Two electrons on a 3-sphere, between two solvable couplings

Two electrons on the surface of a 3-sphere in ℝ⁴ have H = −½(∇₁² + ∇₂²) + V, with V = 5/r along the chord r, for unit radius. For a radius of 5 bohr the energy is E/25 hartree. E is the lowest level of symmetry ¹D°, whose states are functions of r times (x₁y₂ − x₂y₁)(z₁ − z₂) + (x₁z₂ − x₂z₁)(y₁ − y₂).

Bounds are rounded outwards (lower ones down, upper ones up), and λ's fraction of the way between the solvable couplings is rounded down. Relative errors come from the printed numbers.

Write the state as f(r) times the free state with orbital momenta 1 and 2. On f, H = 11/2 + K + V, and means ⟨…⟩ have the weight r⁶(4 − r²)^(3/2) on [0, 2]. Here Krᵏ = ¼k(k + 10) rᵏ − k(k + 5) rᵏ⁻². With V = λ/r and ε = E − 11/2, f = Σcₖrᵏ needs k(k + 5)cₖ = λcₖ₋₁ + [¼(k − 2)(k + 8) − ε]cₖ₋₂, with c₀ = 1.

To end at degree 1 the series needs ε = 11/4, and then c₁ = (1/6)λ and c₂ = −11/56 + (1/84)λ². The largest zero of c₂, λ² = 33/2, λ ≈ 4.06202, gives the nodeless ground state f ≈ 1 + 0.6770r.

To end at degree 2 the series needs ε = 6, and then c₁ = (1/6)λ, c₂ = −3/7 + (1/84)λ² and c₃ = −(163/4032)λ + (1/2016)λ³. The largest zero of c₃, λ² = 163/2, λ ≈ 9.02774, gives likewise f ≈ 1 + 1.505r + 0.5417r².

ε(λ) is concave, being a minimum of linear functions, and λ = 5 lies at least 0.18889 of the way from 4.06202 to 9.02774, so ε ≥ 11/4 + 0.18889 × 13/4 ≥ 3.3638. The two exact states, used as trial states, give the tangents 11/4 + 0.93798 × 0.66556 ≤ 3.3743 and 6 − 4.02774 × 0.64466 ≤ 3.4035, whose slopes are their means of 1/r.

At λ = 5 itself, take ε = 3.17, the best from a scan, and stop at degree 2, working with exact coefficients and rounding only for display:
f ≈ 1 + (5/6)r + 0.071190r²
(K + V − 3.17)f ≈ 0.005952r + 0.2015r².
Both are positive, so Barta gives ε ≥ 3.17.
With 4.17 and degree 1:
f ≈ 1 + (5/6)r
(K + V − 4.17)f ≈ −0.003333 − 1.183r.
Their signs differ everywhere, so the mean energy is lower and ε ≤ 4.17.

⟨Krᵏ⟩ = 0 and ⟨r⟩ = μ = (16384/3465)/π ≈ 1.505105 give ⟨r²⟩ = 7/3, ⟨r³⟩ = (32/13)μ and ⟨r⁴⟩ = 6. So Barta's unrounded f has ⟨f²⟩ ≈ 5.9311, mean 3.17 + 0.20236868 and variance 0.0016204. The series ends at degree 3 with one change of sign at λ ≈ 4.860, where the second level is therefore at least 39/4, and it rises with λ, so Temple subtracts 0.0016204/(39/4 − 3.37236868).

Against the estimate ε ≈ 3.37211959 from 14 powers:
method | ε | relative error
chord | ≥ 3.3638 | 0.25%
series of degree 2 | ≥ 3.17 | 6.0%
Temple | ≥ 3.3721146 | 0.00015%
better tangent | ≤ 3.3743 | 0.065%
series of degree 1 | ≤ 4.17 | 24%
mean of Barta's f | ≤ 3.37237 | 0.0074%
Hence 8.8721146 ≤ E ≤ 8.87237.